Is there a gap in a qutrit chain with the moves 01 ↔ 10 and 11 ↔ 20?

Each site of an infinite chain has the states |0⟩, |1⟩, |2⟩, and H = Σhᵢ, where hᵢ acts on 2 consecutive sites as P₁ + P₂ + P₃, with orthogonal projectors on
P₁: 2|01⟩ − 3|10⟩
P₂: 2|11⟩ − 3|20⟩
P₃: |12⟩
Bound Δ, the infimum of the positive spectrum over all finite defects and domain walls between zero-energy states.

All bounds are rounded outwards (lower ones down, upper ones up). The percentage width comes from the printed bounds, as does the percentage after “at least”, which is rounded down.

The moves conserve the count N(1) + 2N(2). Up to period 3, the repeating patterns on which no term acts are 0 and 2.

Upper bounds. H maps a finite defect in such patterns only to other shapes and positions of it, and any positive level among these is at least Δ (z is the Bloch phase per step, tried at ±1). A search of hundreds of defects for low levels gave these examples:
- …222 021 222… and …222 1121 222… form a closed class, which stays in place. On it 13H = [[22,−6], [−6,30]]. Here the lowest level is (26 − 2√13)/13 ≤ 1.446.
- …222 0 222… and …222 11 222… form a closed class, which stays in place. On it 13H = [[9,−6], [−6,17]]. Here the lowest level is (13 − 2√13)/13 ≤ 0.4453.
- …000 1 000… only hops, in steps of 1. On it 13H = 13 − 6z − 6z⁻¹. At z = 1 this is 1/13.

On 3 sites, h₁+h₂ splits the strings on which it acts into connected classes:
001 010 100: [[4,−6,0], [−6,13,−6], [0,−6,9]]/13, eigenvalues 0, 7/13, 19/13
011 020 101 110 200: [[8,−6,−6,0,0], [−6,9,0,0,0], [−6,0,13,−6,0], [0,0,−6,13,−6], [0,0,0,−6,9]]/13, eigenvalues 0, 0.308, 0.795, 1.21, 1.69
012 102 (and 1 more with this spectrum): [[17,−6], [−6,9]]/13, characteristic polynomial 13x² − 26x + 9, eigenvalues (13 − 2√13)/13, (13 + 2√13)/13
111 120 201 210: [[8,−6,−6,0], [−6,22,0,0], [−6,0,13,−6], [0,0,−6,9]]/13, characteristic polynomial 2197x⁴ − 8788x³ + 10985x² − 4394x + 324, eigenvalues 0.0944, 0.576, 1.42, 1.91
121 (and 2 more with this spectrum): 1
211 220: [[4,−6], [−6,9]]/13, eigenvalues 0, 1

Lower bounds. Let εₘ be the least nonzero level of m consecutive terms with open ends. Terms more than 1 apart commute, so their products are ≥ 0, and ‖h‖ ≤ 1. Squaring the block and adding its translates, as Knabe did, then gives Δ ≥ (mεₘ − 1)/(m − 1), which no length below makes positive. More flexibly, a semidefinite program makes Σᵢⱼhᵢhⱼ/(m − |i − j|) − γΣhᵢ/m + Y⊗1 − 1⊗Y ≥ 0 on the block, where Y acts on the excited states of m − 1 terms, within each class of strings that they connect. Over all translates Y cancels and only distant products are missing, so H² ≥ γH and Δ ≥ γ.
m | largest matrix | εₘ ≥ | in the class of | unknowns in Y | γ | seconds
2 | 5 | 0.0943 | 111 | 3 | fails (≈ −0.53) | 0.02
3 | 12 | 0.0738 | 0111 | 33 | 0.0468 | 0.07
4 | 30 | 0.0626 | 00111 | 233 | 0.0769230 | 0.2
5 | 76 | 0.0568 | 000111 | – | not run | 0.06
6 | 196 | 0.0538 | 0000111 | – | not run | 0.2

What mattered at m = 4. Each version of that inequality is limited by a worst block state (uncertified), whose products at distance 0, 1, … add up to about the best γ, in units of its energy. With Y = 0 it has 5, 22, 46, 27% of its energy on successive terms, whereas Y forces equal shares.
version | % of its energy in the leading parts of h | products by distance | γ
Y = 0 | P₃: 42, P₂: 36, P₁: 22 | 1.000, −1.279, 0.058, 0.003 | none
no products beyond distance 1 | P₁: 71, P₂: 22, P₃: 7 | 1.000, −1.012 | none
full | P₁: 100 | 1.0000, −0.9231, ≈0, ≈0 | 0.0769230

So 0.0769230 ≤ Δ ≤ 1/13, a width of under 0.001% of the upper bound. The level ε₆ ≤ 0.0539, with 1, 2, 7, 20, 44, 26% of its energy on successive terms, lies at least 29% below Δ: the ends put it inside the bulk gap.